Exactly solvable pieces for the mixed-spin (1/2, 3/2) Heisenberg model on a planar tiling (3².4⁴; 3.4²; 4⁴), J = (−1/3, 1, −3/4, 1)

Spins 1/2 (A and C sites) and 3/2 (B sites) sit on an infinite planar tiling with the polygons (3².4⁴; 3.4²; 4⁴) around its vertices. Its 2D cell has ten sites (A1 to A4, B1, B2, C1 to C4), and B2(0,−1) is B2 shifted by (0,−1) cells. Each cell's 22 bonds form four symmetry classes:
class 1, J₁ = −1/3: A1–B1, A1–B2, A2–B1, A2–B2(0,−1), A3–B1(0,1), A3–B2(1,0), A4–B1(−1,0), A4–B2 (making a connected net)
class 2, J₂ = 1: A1–A3, A2–A4 (making dimers)
class 3, J₃ = −3/4: A1–C1, A2–C2(0,−1), A3–C3(1,1), A4–C4(−1,0) (making dimers)
class 4, J₄ = 1: A1–C2, A1–C4, A2–C1, A2–C3, A3–C2, A3–C4, A4–C1, A4–C3 (making squares)
H = Σ J Sᵢ·Sⱼ counts each bond once, with ħ = 1. Bound the ground-state energy per site, e.

Decimal bounds are rounded outwards (lower ones down, upper ones up). Gaps and percentages come from the printed numbers.

Let cₖ be the mean of ⟨S·S⟩ over class k. The classes have 4/5, 1/5, 2/5 and 4/5 bonds per site, so e = −(4/15)c₁ + (1/5)c₂ − (3/10)c₃ + (4/5)c₄. An operator inequality on a small piece, averaged over its symmetry copies, constrains c₁, c₂, c₃ and c₄ in any state. Minimizing e under such constraints gives a lower bound. A piece's sites are numbered as listed, and a sum of spins shares its letter with its quantum number.

Single bonds allow −5/4 ≤ c₁ ≤ 3/4 for spins 1/2 and 3/2 and −3/4 ≤ c₂, c₃, c₄ ≤ 1/4 for spins 1/2 and 1/2, so e ≥ −41/40, with the optimum c = (3/4, −3/4, 1/4, −3/4).

Stars.
(a) On the two-arm star {A1, C2, C4}, K = S₂+S₃ and T = S₁+K give S₁·K = (1/2)T(T+1) − (1/2)K(K+1) − 3/8, with minimum −1 at (K, T) = (1, 1/2) (next 0 at (0, 1/2), then 1/2 at (1, 3/2)). Its two bonds of class 4 give 2c₄ ≥ −1, which the last optimum's −3/2 violates.
(b) On the three-arm star {A1, A3, C2, C4}, K = S₂+S₃+S₄ and T = S₁+K give S₁·K = (1/2)T(T+1) − (1/2)K(K+1) − 3/8, with minimum −5/4 at (K, T) = (3/2, 1) (next −3/4 at (1/2, 0), then 1/4 at (1/2, 1)). Its bonds 1–2 (class 2) and 1–3, 1–4 (class 4) give c₂ + 2c₄ ≥ −5/4, which the last optimum's −9/4 violates.
By c₁ ≤ 3/4, c₃ ≤ 1/4, (a) and (b), e = (4/15)(−c₁) + (3/10)(−c₃) + (1/5)(2c₄) + (1/5)(c₂ + 2c₄) ≥ −1/5 − 3/40 − 1/5 − 1/4 = −29/40, now at c = (3/4, −1/4, 1/4, −1/2).

Simplices.
(c) On the triangle {A1, A3, C2}, T = S₁+S₂+S₃ gives S₁·S₂ + S₁·S₃ + S₂·S₃ = (1/2)T(T+1) − 9/8, with minimum −3/4 at T = 1/2 (next 3/4 at 3/2). Its bonds 1–2 (class 2) and 1–3, 2–3 (class 4) give c₂ + 2c₄ ≥ −3/4, which the last optimum's −5/4 violates.
By c₁ ≤ 3/4, c₃ ≤ 1/4, (a) and (c), e = (4/15)(−c₁) + (3/10)(−c₃) + (1/5)(2c₄) + (1/5)(c₂ + 2c₄) ≥ −1/5 − 3/40 − 1/5 − 3/20 = −5/8, now at c = (3/4, 1/4, 1/4, −1/2).

Complete multipartite pieces.
(d) On the square {A1, A3, C2, C4} (opposite corners first), K = S₁+S₂, L = S₃+S₄ and T = K+L give K·L = (1/2)T(T+1) − (1/2)L(L+1) − (1/2)K(K+1), with minimum −2 at (K, L, T) = (1, 1, 0) (next −1 at (1, 1, 1)). Its four bonds of class 4 give 4c₄ ≥ −2, which the last optimum's −2 just meets.
They gain nothing, as c = (3/4, 1/4, 1/4, −1/2) still satisfies both inequalities kept for these pieces. The other is 2c₁ + c₃ + c₄ ≥ −3, from equal weights on the square {A1, A2, C1, B1} (opposite corners first).

Pieces with weighted inner bonds gain nothing, as c = (3/4, 1/4, 1/4, −1/2) still satisfies all 33 inequalities kept for these pieces, which aren't listed here.

Trial states give upper bounds.
Point the spins in a plane, with A1 at 0°, A2 at 90°, A3 at 0°, A4 at 90°, B1 at 45°, B2 at 45°, C1 at 290°, C2 at 160°, C3 at 290°, C4 at 160° in every cell. Then c₁ = (3/4)cos 45°, c₂ = (1/4)cos 0°, c₃ = (1/4)cos 70° and c₄ = (1/4)cos 160°, so e ≤ −0.3050.
Put C1, C2, C3 and C4 down and A1, A2, A3, A4, B1 and B2 up in every cell. Then 0 of 8, 0 of 2, 4 of 4 and 8 of 8 bonds are antiparallel, so c = (3/4, 1/4, −1/4, −1/4) and e ≤ −11/40 = −0.275.
On each antiparallel bond of class 4, with i up and j down, now apply exp(−2iθ SˣᵢSʸⱼ), and write s = sin θ, u = cos θ. These gates commute, and a partner of spin S shortens a site's mean spin by u^(2S). Summing 2S over a site's partners gives m = 2 (A1, A2, A3, A4, C1, C2, C3, C4) and 0 (B1, B2). With g = uᵐ⁻¹, a gated bond's ⟨S·S⟩ is multiplied by gᵢgⱼ + s(gᵢ + gⱼ), and any other's by u^(2S) for each partner that its ends don't share:
  c₁ = (3/4)u²
  c₂ = 1/4
  c₃ = −(1/4)u⁴
  c₄ = −(1/4)u² − (1/2)su
At s = 0.46, c ≈ (0.5913, 0.25, −0.1554, −0.4013) and e ≤ −0.3821.
Or isolate the braced squares {A1, A3, C2, C4} and {A2, A4, C1, C3}, repeated in every cell, and leave the other two spins unpolarized. Rotation-averaged ground states make all other bonds vanish. On {A1, A3, C2, C4}, K = S₃+S₄ and T = S₁+S₂+K give S₁·S₂ + S₁·K + S₂·K = (1/2)T(T+1) − (1/2)K(K+1) − 3/4, with minimum −7/4 at (K, T) = (1, 0). So e ≤ (−2 × 7/4)/10 = −7/20 = −0.35.

Each row keeps the pieces above it, except in the last column. Gaps run from the exact fractions above to the −0.3821 of the gated state, relative to its magnitude.
pieces added | inequalities kept for these pieces (the strongest for each left side) | e ≥ | gap | e ≥ from these and single bonds
single bonds | 8 | −1.0250 | 168% | −1.0250
stars | 28 | −0.7250 | 90% | −0.7250
simplices | 1 | −0.6250 | 64% | −0.6250
complete multipartite pieces | 2 | −0.6250 | 64% | −0.8250
pieces with weighted inner bonds | 33 | −0.6250 | 64% | −0.6250
The last column also rests on:
  2c₂ + 4c₄ ≥ −3/2, from weights 2 (3–4) and 1 (1–3, 1–4, 2–3, 2–4) on the braced square {C2, C4, A1, A3}
  for simplices, e = (4/15)(−c₁) + (1/5)(−c₂) + (3/10)(−c₃) + (2/5)(c₂ + 2c₄) ≥ −1/5 − 1/20 − 3/40 − 3/10 = −5/8
  for complete multipartite pieces, e = (4/15)(−c₁) + (1/5)c₂ + (3/10)(−c₃) + (1/5)(4c₄) ≥ −1/5 − 3/20 − 3/40 − 2/5 = −33/40
  for pieces with weighted inner bonds, e = (4/15)(−c₁) + (1/5)(−c₂) + (3/10)(−c₃) + (1/5)(2c₂ + 4c₄) ≥ −1/5 − 1/20 − 3/40 − 3/10 = −5/8
Of the inequalities kept in all rows together, 58 aren't printed above, as no bound in the table needs them.

So −0.6250 ≤ e ≤ −0.3821. The gated state leaves slack 0.1587 in c₁ ≤ 3/4, 0.4054 in c₃ ≤ 1/4, 0.1974 in (a) and 0.1974 in (c). Multiplied by 4/15, 3/10, 1/5 and 1/5, that is 17%, 50%, 16% and 16% of the gap of 0.2429 (99% in all, owing to rounding). With e ≤ −0.3821, single bonds and the lettered inequalities force c₁ ≥ −0.161; c₃ ≥ −0.560; −0.500 ≤ c₄ ≤ 0.054.